From D towards DQG, one inequality at a time: germane (GeH₄) with Ge–H at 1.8 Å, (8e, 8o)

The model geometry is Td, with these bond lengths in Å: each Ge–H 1.53. From there Ge–H1, Ge–H2, Ge–H3 and Ge–H4 are set to 1.8 Å, the pieces moving rigidly. H is the Coulomb Hamiltonian of 8 electrons in the 8 natural orbitals of a ¹A₁ CASSCF/def2-SVP solution, with 14 inner orbitals (7 a₁, 1 a₂, 3 b₁, 3 b₂) kept full. This finite model is defined by its integrals in double precision, and its lower bounds say nothing about the continuum.

Orbitals (C2v labels; main atomic weights):
1 (a₁): σ(Ge–H); Ge 4s 62%, H 1s 38%
2 (a₁): σ(Ge–H); H 1s 59%, Ge 4p 40%
3 (b₁): σ(Ge–H1, Ge–H2); H1/H2 1s 59%, Ge 4p 40%
4 (b₂): σ(Ge–H3, Ge–H4); H3/H4 1s 59%, Ge 4p 40%
5 (a₁): σ*(Ge–H); H 1s 61%, Ge 4s 38%
6 (a₁): σ*(Ge–H); Ge 4p 56%, H 1s 41%
7 (b₁): σ*(Ge–H1, Ge–H2); Ge 4p 56%, H1/H2 1s 41%
8 (b₂): σ*(Ge–H3, Ge–H4); Ge 4p 56%, H3/H4 1s 41%

The determinant Φ with occupations |22220000⟩ lies at −2077.3417 hartree. E is H's lowest singlet eigenvalue, in millihartree (mEh) from there, and −E will be called the correlation energy. Starting from the D lower bound, how much does each short violated inequality of type Q or G buy?

Energy bounds are rounded outwards (lower ones down, upper ones up). The gaps and percentages that follow come from the printed numbers.

⟨H⟩ is linear in the one- and two-electron density matrices (the moments), so its minimum under conditions that every state obeys is a lower bound, here certified in interval arithmetic. The minimizing moments are called the optimum. With annihilators a, occupations n = a†a and their total N, ⟨B†B⟩ ≥ 0 for any linear combination B of monomials aa (D), a†a† (Q) or a†a (G). The moments are spin-invariant, and obey the sum rules ⟨X(N − 8)⟩ = ⟨XS_z⟩ = 0 for X = 1 or a†a.

Full CI (492 ¹A₁ functions) gives a state Ψ with the leading weights |22220000⟩ 0.916, |21121010⟩ 0.0075, |21211001⟩ 0.0075, |11221100⟩ 0.0050, |12121010⟩ 0.0050, |12211001⟩ 0.0050 and occupations 1.976, 1.950, 1.950, 1.950, 0.071, 0.034, 0.034, 0.034. Ψ proves E ≤ −82.44 and is numerically exact, so a lower bound's gap to that is its own slack. D gives E ≥ −1995.0, a gap of 2320% of the correlation energy, and DQG gives E ≥ −95.23 (16%, in 0.08 s). Each step below finds a few monomials that expose a violation in the last optimum, imposes the condition on all their combinations (a small block of its matrix), and minimizes again. Progress is given as a share of the way from D to DQG. Moments are uncertified, and those of the D optimum include the occupations 3.715, 1.308, 1.308, 1.308, 0.077, 0.095, 0.095, 0.095.

Step 1. The optimum violates G on orbital 1 [σ(Ge–H)]. For B = a†₁↑a₁↓, B†B = (1−n₁↑)n₁↓ = n₁↓ − n₁↑n₁↓ has the mean 0.009 in Ψ, but −1.383 in that optimum. Then E ≥ −1880.3, up by 114.7, and 6.0% of the way.

Step 2. The optimum violates G on orbitals 1, 2 [σ(Ge–H)]. For B = a†₁↑a₂↑, B†B = (1−n₁↑)n₂↑ = n₂↑ − n₁↑n₂↑ has the mean 0.012 in Ψ, but −1.085 in that optimum. Then E ≥ −1837.1, up by 43.2, and 8.3% of the way.

Step 3. The optimum violates G on orbitals 1 [σ(Ge–H)] and 3 [σ(Ge–H1, Ge–H2)]. For B = a†₁↑a₃↑, B†B = (1−n₁↑)n₃↑ = n₃↑ − n₁↑n₃↑ has the mean 0.012 in Ψ, but −1.385 in that optimum. Then E ≥ −1825.2, up by 11.9, and 8.9% of the way.

Step 4. The optimum violates G on orbitals 1 [σ(Ge–H)] and 4 [σ(Ge–H3, Ge–H4)]. For B = a†₁↑a₄↑, B†B = (1−n₁↑)n₄↑ = n₄↑ − n₁↑n₄↑ has the mean 0.012 in Ψ, but −2.703 in that optimum. Then E ≥ −1486.9, up by 338.3, and 27% of the way.

Step 5. The optimum violates Q on orbital 1 [σ(Ge–H)]. For B = a†₁↑a†₁↓, B†B = (1−n₁↑)(1−n₁↓) = 1 − n₁↑ − n₁↓ + n₁↑n₁↓ has the mean 0.003 in Ψ, but −0.813 in that optimum. Then E ≥ −1479.7, up by 7.2, and 27% of the way.

Step 6. The optimum violates Q on orbitals 1, 2 [σ(Ge–H)] and 3 [σ(Ge–H1, Ge–H2)]. Take B₁ = a†₃↑a†₃↓ and B₂ = a†₁↑a†₂↓.
rounded mean of | Ψ | after step 5
B₁†B₁ = (1−n₃↑)(1−n₃↓) = 1 − n₃↑ − n₃↓ + n₃↑n₃↓ | 0.015 | −0.032
B₂†B₂ = (1−n₁↑)(1−n₂↓) = 1 − n₁↑ − n₂↓ + n₁↑n₂↓ | 0.003 | −0.048
B₁†B₂ = a₃↓a₃↑a†₁↑a†₂↓ = a†₁↑a†₂↓a₃↓a₃↑ | −0.004 | 0.419
The last column's −0.048 for B₂ is already impossible, and the cross term makes it worse. For B = B₁ − B₂, ⟨B†B⟩ = −0.032 − 0.048 − 2×0.419 = −0.918, against 0.026 in Ψ. Then E ≥ −1479.6, up by 0.1, and 27% of the way.

Step 7. The optimum violates G on orbitals 1 [σ(Ge–H)] and 4 [σ(Ge–H3, Ge–H4)]. Take B₁ = a†₁↑a₄↓ and B₂ = a†₄↑a₁↓.
rounded mean of | Ψ | after step 6
B₁†B₁ = (1−n₁↑)n₄↓ = n₄↓ − n₁↑n₄↓ | 0.009 | 0.234
B₂†B₂ = n₁↓(1−n₄↑) = n₁↓ − n₁↓n₄↑ | 0.022 | −0.207
B₁†B₂ = a†₄↓a₁↑a†₄↑a₁↓ = −a†₄↑a†₄↓a₁↓a₁↑ | −0.005 | 1.008
The last column's −0.207 for B₂ is already impossible, and the cross term makes it worse. For B = B₁ − B₂, ⟨B†B⟩ = 0.234 − 0.207 − 2×1.008 = −1.989, against 0.041 in Ψ. Then E ≥ −1477.7, up by 1.9, and 27% of the way.

Step 8. The optimum violates G on orbital 4 [σ(Ge–H3, Ge–H4)]. For B = a†₄↑a₄↓, B†B = (1−n₄↑)n₄↓ = n₄↓ − n₄↑n₄↓ has the mean 0.010 in Ψ, but −1.308 in that optimum. Then E ≥ −1462.6, up by 15.1, and 28% of the way.

Step 9. The optimum violates G on orbitals 2 [σ(Ge–H)] and 4 [σ(Ge–H3, Ge–H4)]. Take B₁ = a†₂↑a₄↓ and B₂ = a†₄↑a₂↓.
rounded mean of | Ψ | after step 8
B₁†B₁ = (1−n₂↑)n₄↓ = n₄↓ − n₂↑n₄↓ | 0.018 | −0.245
B₂†B₂ = n₂↓(1−n₄↑) = n₂↓ − n₂↓n₄↑ | 0.018 | −0.313
B₁†B₂ = a†₄↓a₂↑a†₄↑a₂↓ = −a†₄↑a†₄↓a₂↓a₂↑ | −0.008 | 0.885
The last column's −0.313 for B₂ is already impossible, and the cross term makes it worse. For B = B₁ − B₂, ⟨B†B⟩ = −0.245 − 0.313 − 2×0.885 = −2.328, against 0.052 in Ψ. Then E ≥ −1436.8, up by 25.8, and 29% of the way.

Step 10. The optimum violates G on orbitals 1, 2 [σ(Ge–H)]. Take B₁ = a†₁↑a₂↓ and B₂ = a†₂↑a₁↓.
rounded mean of | Ψ | after step 9
B₁†B₁ = (1−n₁↑)n₂↓ = n₂↓ − n₁↑n₂↓ | 0.009 | −0.284
B₂†B₂ = n₁↓(1−n₂↑) = n₁↓ − n₁↓n₂↑ | 0.022 | −0.354
B₁†B₂ = a†₂↓a₁↑a†₂↑a₁↓ = −a†₂↑a†₂↓a₁↓a₁↑ | −0.005 | 0.996
The last column's −0.354 for B₂ is already impossible, and the cross term makes it worse. For B = B₁ − B₂, ⟨B†B⟩ = −0.284 − 0.354 − 2×0.996 = −2.630, against 0.041 in Ψ. Then E ≥ −1416.8, up by 20.0, and 30% of the way.

Some later steps, taken in the same way:
step | type | the block's lowest eigenvalue | E ≥ | of the way | gap over −E
15 | Q | −0.70 | −1173.3 | 43% | 1323%
20 | G | −0.47 | −987.4 | 53% | 1098%
30 | G | −0.28 | −867.1 | 59% | 952%
40 | Q | −0.21 | −794.4 | 63% | 864%

At step 10, withdrawing the block of step 1, 2, 3, 4, 5, 6, 7, 8, 9 or 10 would cost 9.1, 53.0, 23.2, 13.0, under 0.1, 62.3, 40.5, 11.7, 31.8 or 20.0 mEh. After step 40, the whole matrices still have an eigenvalue of −0.55 in Q and −1.2 in G.